Proving Temple's hypothesis for ¹Σ⁺, ³Σ⁺ and ³Π in NB¹⁰⁺ at R = 0.5 bohr

Two electrons move in the continuum around fixed nuclei: N and B are a distance R apart, where R = 0.5. In atomic units Ĥ = h₁ + h₂ + 1/r₁₂, with h = −∇²/2 − 7/r_N − 5/r_B. Energies omit the nuclear repulsion, 35/0.5 = 70. The point group is C∞v, of whose rotations about the z axis only multiples of 45° are used to sort the states. In each of the sectors ¹Σ⁺ (totally symmetric), ³Σ⁺ and ³Π (transforming like x), the levels are E₀ ≤ E₁ ≤ …, with each multiplet counted once. How much repulsion must a bound on E₁ keep for Temple's inequality to bound E₀?

Bounds are rounded outwards (lower ones and ρ down, upper ones up). Gaps and widths come from the printed numbers, and the gaps are rounded up.

For a normalized ψ of K symmetrized correlated Gaussians, λ = ⟨Ĥ⟩ is an upper bound and r = (Ĥ − λ)ψ is the residual. If λ < ρ ≤ E₁, then (Ĥ − E₀)(Ĥ − ρ) ≥ 0, which gives Temple's E₀ ≥ λ − ‖r‖²/(ρ − λ). Even with half its kinetic energy, h is certified to stay above −62. So with T the electrons' kinetic energy and any s > 0, Ĥ + c ≥ (T + s)/2 for c = 124 + s/2. Dividing the product by Ĥ + c discounts the residual's short wavelengths, and gives the weighted bound E₀ ≥ λ − μ(ρ + c)/(ρ − λ) for a certified μ ≥ 2⟨r|(T + s)⁻¹|r⟩. Both norms are rounded up far enough to cover the rounding of λ.

The states of h below −3.43 are counted by the eigenvalues above 1 of its Birman–Schwinger kernel. Expanding that in 1300 Sturmians, with a bound on the rest, shows that eigenvalue number 31 is at most 0.964, so there are only 30: 10×σ + 6×π + 3×δ + φ. Gaussian orbitals |i⟩ approximate those, and 3×σ + 2×π more, marked °, allow for correlation. Bounds on their residuals prove h ≥ Σ eᵢ|i⟩⟨i| − 3.43(1 − P), where P projects on all 37. These are the main ones used below, with their radius about the centre of charge, their mean inverse distance from each kind of centre (which shows where they sit) and their e:

orbital | √⟨r²⟩ | ⟨1/r_N⟩ | ⟨1/r_B⟩ | e
1σ | 0.302 | 6.56 | 2.45 | −35.177
2σ | 0.412 | 2.83 | 5.10 | −23.803
1π | 0.593 | 2.10 | 1.86 | −14.035
3σ | 0.817 | 1.94 | 1.33 | −11.805
4σ | 0.78 | 1.75 | 1.82 | −9.240
5σ | 1.0 | 1.28 | 1.59 | −8.938
2π | 0.91 | 1.38 | 1.41 | −8.251
3π | 1.3 | 1.05 | 0.98 | −6.788
6σ | 1.6 | 0.97 | 0.77 | −5.959
8σ | 1.9 | 0.72 | 0.82 | −4.817
5π | 1.8 | 0.76 | 0.77 | −4.584
10σ | 2.7 | 0.58 | 0.50 | −3.591
7π° | 0.92 | 2.35 | 2.56 | −1.101
12σ° | 0.91 | 2.98 | 4.32 | −0.998
8π° | 1.0 | 2.81 | 1.89 | −0.231
13σ° | 1.0 | 5.26 | 2.12 | 1.173

Without repulsion a configuration has its bare energy, the sum of its e. A state with an electron outside P is only known to lie above −35.177 − 3.43 = −38.607, a ceiling on every bound from these orbitals. Bazley's projection restores part of the repulsion: by Cauchy–Schwarz, 1/r₁₂ is at least the operator that is (Q r₁₂ Q)⁻¹ on a set Q of configurations and 0 elsewhere, so that replacement lowers every level. A bound is set either by an eigenvalue of the matrix inside Q or by something left outside. Q starts from the lowest two configurations. Each later step adds the lowest one outside if that holds the bound down, and otherwise the one that gains most at that step. The first few give a certificate: with their bare energies D on a diagonal and a rounded matrix M ≥ Q r₁₂ Q, completing squares in D + M⁻¹ − x leaves as many negative ones as there are eigenvalues below x. That is done with the exact M⁻¹ and shown rounded, without terms under 0.0005, and rounding M and x can leave it a little below the table's row for the same configurations. The conclusions use each table's last row, and not these short certificates. Each table also shows how far below λ the two bounds on E₀ fall with that ρ, rounded up.

¹Σ⁺ has 13·14/2 (σ⊗σ) + 8·9/2 (π⊗π) + 3·4/2 (δ⊗δ) + 1·2/2 (φ⊗φ) = 134 configurations. With K = 256 (45 s), λ = −66.4349869, ‖r‖² = 9.40, s = 20, c = 134 and μ = 7.78×10⁻⁶.

added to Q | its bare energy | ρ set by | ρ | ρ − λ | Temple gap | weighted gap
nothing |  | 1σ 2σ | −58.98 | 7.4549869 | 1.27 | 0.0000783
(1σ)² | −35.177 − 35.177 = −70.354 | 1σ 2σ | −58.98 | 7.4549869 | 1.27 | 0.0000783
1σ 2σ | −35.177 − 23.803 = −58.980 | Q's matrix | −56.71 | 9.7249869 | 0.967 | 0.0000619
1σ 5σ | −35.177 − 8.938 = −44.115 | Q's matrix | −56.66 | 9.7749869 | 0.962 | 0.0000616
1σ 12σ° | −35.177 − 0.998 = −36.175 | Q's matrix | −56.61 | 9.8249869 | 0.957 | 0.0000613
(2σ)² | −23.803 − 23.803 = −47.606 | Q's matrix | −56.57 | 9.8649869 | 0.953 | 0.0000611
1σ 8σ | −35.177 − 4.817 = −39.994 | Q's matrix | −56.53 | 9.9049869 | 0.950 | 0.0000609
all 134 |  | Q's matrix | −56.26 | 10.1749869 | 0.924 | 0.0000595

Dropping the repulsion already gives ρ > λ. For the first three, with x = −56.667:

rows of M | rows of M⁻¹, to four decimals | diagonal of D + M⁻¹ − x
0.337  −0.081  −0.017 | 3.1073  0.5608  0.1015 | −10.5797
−0.081  0.466  −0.095 | 0.5608  2.2877  0.2171 | −0.0253
−0.017  −0.095  1.045 | 0.1015  0.2171  0.9783 | 13.5303

The quadratic form is about 13.530(v₃ + 0.008v₁ + 0.016v₂)² − 10.580(v₁ − 0.053v₂)² + 0.0007v₂². Outside Q nothing is below (2σ)² at −47.606, so E₁ ≥ −56.667, against the table's −56.66.

³Σ⁺ has 13·12/2 (σ⊗σ) + 8·7/2 (π⊗π) + 3·2/2 (δ⊗δ) = 109 configurations. With K = 256 (38 s), λ = −57.027202, ‖r‖² = 8.25, s = 20, c = 134 and μ = 1.35×10⁻⁵.

added to Q | its bare energy | ρ set by | ρ | ρ − λ | Temple gap | weighted gap
nothing |  | 1σ 3σ | −46.99 | 10.037202 | 0.822 | 0.000118
1σ 2σ | −35.177 − 23.803 = −58.980 | 1σ 3σ | −46.99 | 10.037202 | 0.822 | 0.000118
1σ 3σ | −35.177 − 11.805 = −46.982 | Q's matrix | −45.69 | 11.337202 | 0.728 | 0.000106
1σ 6σ | −35.177 − 5.959 = −41.136 | Q's matrix | −45.65 | 11.377202 | 0.726 | 0.000105
1σ 13σ° | −35.177 + 1.173 = −34.004 | Q's matrix | −45.62 | 11.407202 | 0.724 | 0.000105
1σ 10σ | −35.177 − 3.591 = −38.768 | Q's matrix | −45.59 | 11.437202 | 0.722 | 0.000105
2σ 5σ | −23.803 − 8.938 = −32.741 | Q's matrix | −45.58 | 11.447202 | 0.721 | 0.000105
all 109 |  | Q's matrix | −45.53 | 11.497202 | 0.718 | 0.000104

Dropping the repulsion already gives ρ > λ. For the first three, with x = −45.651:

rows of M | rows of M⁻¹, to four decimals | diagonal of D + M⁻¹ − x
0.579  −0.025  −0.009 | 1.7300  0.0606  0.0186 | −11.5990
−0.025  0.776  −0.202 | 0.0606  1.3378  0.1814 | 0.0068
−0.009  −0.202  1.493 | 0.0186  0.1814  0.6944 | 5.2094

The quadratic form is about −11.599(v₁ − 0.005v₂ − 0.002v₃)² + 5.209(v₃ + 0.035v₂)² + 0.0008v₂². Outside Q nothing is below 1σ 4σ at −44.417, so E₁ ≥ −45.651, against the table's −45.65.

³Π has 13·8 (σ⊗π) + 8·3 (π⊗δ) + 3·1 (δ⊗φ) = 131 configurations. With K = 256 (47 s), λ = −47.39104, ‖r‖² = 9.64, s = 50, c = 149 and μ = 6.82×10⁻⁵. This ψ also reaches ³Φ, which Bazley's bound puts above −38.907.

added to Q | its bare energy | ρ set by | ρ | ρ − λ | Temple gap | weighted gap
nothing |  | 1σ 2π | −43.43 | 3.96104 | 2.44 | 0.00182
1σ 1π | −35.177 − 14.035 = −49.212 | 1σ 2π | −43.43 | 3.96104 | 2.44 | 0.00182
1σ 2π | −35.177 − 8.251 = −43.428 | Q's matrix | −42.32 | 5.07104 | 1.91 | 0.00144
1σ 5π | −35.177 − 4.584 = −39.761 | Q's matrix | −42.28 | 5.11104 | 1.89 | 0.00143
1σ 7π° | −35.177 − 1.101 = −36.278 | Q's matrix | −42.23 | 5.16104 | 1.87 | 0.00142
2σ 1π | −23.803 − 14.035 = −37.838 | Q's matrix | −42.22 | 5.17104 | 1.87 | 0.00141
1σ 8π° | −35.177 − 0.231 = −35.408 | Q's matrix | −42.22 | 5.17104 | 1.87 | 0.00141
all 131 |  | Q's matrix | −42.20 | 5.19104 | 1.86 | 0.00141

Dropping the repulsion already gives ρ > λ. For the first three, with x = −42.276:

rows of M | rows of M⁻¹, to four decimals | diagonal of D + M⁻¹ − x
0.637  −0.060  −0.019 | 1.5817  0.1145  0.0340 | −5.3543
−0.060  0.906  −0.259 | 0.1145  1.1607  0.1726 | 0.0087
−0.019  −0.259  1.754 | 0.0340  0.1726  0.5960 | 3.1110

The quadratic form is about −5.354(v₁ − 0.021v₂ − 0.006v₃)² + 3.111(v₃ + 0.056v₂)² + 0.0015v₂². Outside Q nothing is below 1σ 3π at −41.965, so E₁ ≥ −42.276.

Below, E₀ is enclosed by λ and the smallest gap. Separate Ritz calculations bound E₁ from above. The width of E₀'s enclosure is given relative to the ionization energy (the ion's ground energy, from a separate trial function, less this level's upper bound: −35.169 + 66.434 = 31.265 for ¹Σ⁺, −35.169 + 57.027 = 21.858 for ³Σ⁺, −35.169 + 47.391 = 12.222 for ³Π).

sector | leading configurations of E₀ → E₁ (uncertified) | E₀ | width | E₁ | E₁ − E₀
¹Σ⁺ | (1σ)² (99%) → 1σ 2σ (98%) | [−66.4350464, −66.4349869] | 0.00019% | [−56.26, −55.992] | [10.174, 10.444]
³Σ⁺ | 1σ 2σ (over 99%) → 1σ 3σ (99%) | [−57.027306, −57.027202] | 0.00048% | [−45.53, −45.490] | [11.497, 11.538]
³Π | 1σ 1π (over 99%) → 1σ 2π (98%) | [−47.39245, −47.39104] | 0.012% | [−42.2, −42.132] | [5.191, 5.261]

The second Ritz value of ψ's Gaussians, −45.436 in ³Σ⁺ and −42.046 in ³Π, is above E₁ and would be a false ρ. The lowest triplet is ³Σ⁺, as the same methods give ³Π ≥ −47.39245, ³Δ ≥ −41.493, ³Φ ≥ −38.907 and at least −38.607 in every other sector.